Three-photon Rabi model with a Kerr term: can a converged truncation be trusted?

A doublet (σz = ±1, σ₊ = σ₋† = |↑⟩⟨↓|) couples to an untruncated oscillator a. In units of a's quantum,
H = a†a + 1.5σz + 0.00512a†²a² + 0.08(a³ + a†³)(σ₊ + σ₋).
Among the states that H connects to |0,↓⟩ (no quanta), the lowest level seems to settle when a few are kept. Is that plateau the sector's ground energy?

Bounds are rounded outwards (lower ones down, upper ones up). Gaps and percentages come from the printed numbers.

a³σ₊ annihilates |0,↓⟩, and a†³σ₊ and a†³σ₋ alternately generate |0,↓⟩, |3,↑⟩, |6,↓⟩, |9,↑⟩, |12,↓⟩, …. In this chain d(n) = ⟨n|H|n⟩ and β(n) = ⟨n−1|H|n⟩², counting sites from 0.
|6j,↓⟩: d(2j) = 6j − 1.5 + 0.00512(6j)(6j−1) = 0.18432j² + 5.96928j − 1.5, β(2j) = 0.0064(6j)(6j−1)(6j−2).
|6j+3,↑⟩: d(2j+1) = (6j+3) + 1.5 + 0.00512(6j+3)(6j+2) = 0.18432j² + 6.1536j + 4.53072, β(2j+1) = 0.0064(6j+3)(6j+2)(6j+1).
Thus d = −1.5, 4.53072, 4.6536, 10.86864, 11.17584, 17.5752, 18.06672, 24.6504, … and β = 0, 0.0384, 0.768, 3.2256, 8.448, 17.472, 31.3344, 51.072, ….

Cut after sites 1, 2, 3, 4, 6 and 8, the chain gives the upper bounds −1.50636069, −1.50649466, −1.50650071, −1.50650107, −1.50650111 and −1.50650111.

Further along, a flat wave of alternating sign has about this energy:
n | (d(n) + d(n+1))/2 | β(n+1) | β(n+2) | mean d minus both √β
2 | 7.76112 | 3.2256 | 8.448 | 3.06
4 | 14.37552 | 17.472 | 31.3344 | 4.60
10 | 36.43056 | 209.5104 | 274.176 | 5.40
20 | 80.56176 | 1524.9024 | 1757.184 | −0.407
40 | 196.47216 | 11620.6464 | 12499.2 | −23.1
100 | 765.38736 | 176277.1584 | 181582.848 | −80.6
200 | 2450.85936 | 1396266.2784 | 1417244.928 | 78.7
400 | 8586.60336 | 11114580.5184 | 11198009.088 | 1906

For any weight q > 0, a link can lower the energy by at most qψ(n)² + (β/q)ψ(n−1)², by a completed square. So H ≥ diag R, with R(n) = d(n) − q(n) − β(n+1)/q(n+1) and q(0) = 0. The weights q(2j) = 0.004(6j)(6j−1) and q(2j+1) = 0.004(6j+3)(6j+2) give
R(2j) = 0.18432j² + 5.96928j − 1.5 − 0.004(6j)(6j−1) − 1.6(6j+1) = 0.04032j² − 3.60672j − 3.1,
R(2j+1) = 0.18432j² + 6.1536j + 4.53072 − 0.004(6j+3)(6j+2) − 1.6(6j+4) = 0.04032j² − 3.5664j − 1.89328.
So the lowest energy is E ≥ R(90) = −83.7544.

Now keep up to 153 sites exact. Positive Schur pivots on those sites prove each lower bound. With S = d(0) − E ≈ 71.2:
last site kept | lower (pivots) | upper (chain cut there) | gap/S | time
19 | −83.8 (tail) | −1.5 | 1.2 | 7 ms
37 | −83.8 (tail) | −4.8 | 1.1 | 8 ms
61 | −83.8 (tail) | −30.5 | 0.75 | 10 ms
89 | −83.8 (tail) | −57.0 | 0.38 | 10 ms
120 | −75.98 | −71.34 | 0.065 | 20 ms
152 | −72.72332 | −72.72265 | 9.4e-6 | 20 ms
(tail): set by the least R further out.

So the plateau is misleading: E lies at least 71.21 below −1.50650111. The last trial state peaks on site 108, |324,↓⟩, with ⟨a†a⟩ ≈ 324 and ⟨σz⟩ ≈ −0.002, where the chain cut after site 8 has ⟨a†a⟩ ≈ 0.00345 and ⟨σz⟩ ≈ −0.998 (uncertified). The first bound is short by 15% of S.